Bottom of the lowest band, from local energies, in a rectangular lattice with plane group p2gg

A particle in the infinite continuum has H = −∇² + V, where

V = −3 C₁ + 1.5 C₂
C₁ = cos x cos y
C₂ = sin 2x sin y

The coordinates are the phases bᵢ·r of the cell's reciprocal basis, so ∇² = ∂x² + 0.5∂y², with energies in units of ħ²b₁²/2m. Reciprocal vectors G = (h, j) have integer entries, and |G|² = h² + 0.5j². Bound the least energy E₀, which is measured from V's mean.

Bounds are rounded outwards (lower ones down, upper ones up). Percentages come from the printed numbers.

Term by term V ≥ −(3×1 + 1.5×1) = −4.5, and subdividing the cell proves V ≥ v = −3.01. To improve on E₀ ≥ −3.01, write H = (∇ + ∇S)†·(∇ + ∇S) + ε, with S real and periodic. Here ε = V + ∇²S − |∇S|² is the local energy of exp(−S). The first term is nonnegative and annihilates exp(−S), so min ε ≤ E₀ ≤ max ε (Barta).

Build S from C₁ and C₂. Each symmetrized wave C below has −∇²C = tC, so its coefficient in ∇Cᵢ·∇Cⱼ is that in CᵢCⱼ times (tᵢ + tⱼ − t)/2.

wave | t | size at most
C₁ | 1.5 | 1
C₂ | 4.5 | 1
C₃ = cos 2y | 2 | 1
C₄ = sin x sin 2y | 3 | 1
C₅ = cos 2x | 4 | 1
C₆ = cos 2x cos 2y | 6 | 1
C₇ = sin 3x sin 2y | 11 | 1
C₈ = cos 4x | 16 | 1
C₉ = cos 4x cos 2y | 18 | 1

C₁² = 1/4 + (1/4) C₃ + (1/4) C₅ + (1/4) C₆, so |∇C₁|² = 3/8 + (1/8) C₃ − (1/8) C₅ − (3/8) C₆
C₁C₂ = (1/4) C₄ + (1/4) C₇, so ∇C₁·∇C₂ = (3/8) C₄ − (5/8) C₇
C₂² = 1/4 − (1/4) C₃ − (1/4) C₈ + (1/4) C₉, so |∇C₂|² = 9/8 − (7/8) C₃ + (7/8) C₈ − (9/8) C₉

For S = s₁C₁ + s₂C₂, ε has mean −0.375 s₁² − 1.125 s₂², and its terms include C₁ times −3 − 1.5 s₁ and C₂ times 1.5 − 4.5 s₂.

The coefficients −2 and 1/3 would make ∇²S cancel V. Tuned for a term-by-term estimate, S = −0.56 C₁ + 0.33 C₂ gives
ε = −0.2401125 − 2.16 C₁ + 0.015 C₂ + 0.0560875 C₃ + 0.1386 C₄ + 0.0392 C₅ + 0.1176 C₆ − 0.231 C₇ − 0.0952875 C₈ + 0.1225125 C₉.
The waves add up to at most 2.976 in size, so E₀ ≥ −3.22, which is no better than v.

Tuned for the true minimum, S = −0.98 C₁ + 0.26 C₂ gives
ε = −0.4362 − 1.53 C₁ + 0.33 C₂ − 0.0609 C₃ + 0.1911 C₄ + 0.12005 C₅ + 0.36015 C₆ − 0.3185 C₇ − 0.05915 C₈ + 0.07605 C₉.
At (0, 0), ε ≈ −1.53, and subdivision proves −1.61 ≤ ε ≤ 1.6 everywhere.

Since min ε is concave in S, it can be maximized numerically, and then proved by subdivision. The listed waves join S in order of their terms' sizes in the last ε above. The shortfall is measured from the upper end of −1.21614 ≤ E₀ ≤ −1.21613, which Ritz's method and a Schur complement give in 441 fully symmetric functions (the ground state is positive, so it has that symmetry).

waves in S | rounded coefficients of C₁, C₂ | E₀ ≥ | relative shortfall | time
C₁ and C₂ | −0.97, 0.26 | −1.607 | 32% | 18 ms
+ C₆, C₇ | −1.2, 0.32 | −1.475 | 21% | 53 ms
+ C₄, C₅, C₉ | −1.4, 0.18 | −1.386 | 14% | 77 ms
+ C₃, C₈ | −1.4, 0.23 | −1.324 | 8.9% | 91 ms
+ 9 more from the previous row's ε | −1.6, 0.26 | −1.247 | 2.5% | 0.3 s
+ 18 more from the previous row's ε | −1.6, 0.27 | −1.2243 | 0.67% | 1.3 s

Add one wave to C₁ and C₂ and optimize again, for six of the seven others. C₃ with a rounded coefficient of −0.062 gives E₀ ≥ −1.536 (removing 18% of the shortfall), C₅ with 0.045 gives −1.522 (22%) and C₆ with 0.029 gives −1.571 (9.2%). C₄, C₇ and C₉ each remove little or nothing.

Second-order perturbation theory gives −3²×(1/4)/1.5 − 1.5²×(1/4)/4.5 ≈ −1.625, which is provably too low, by about 34% of |E₀|.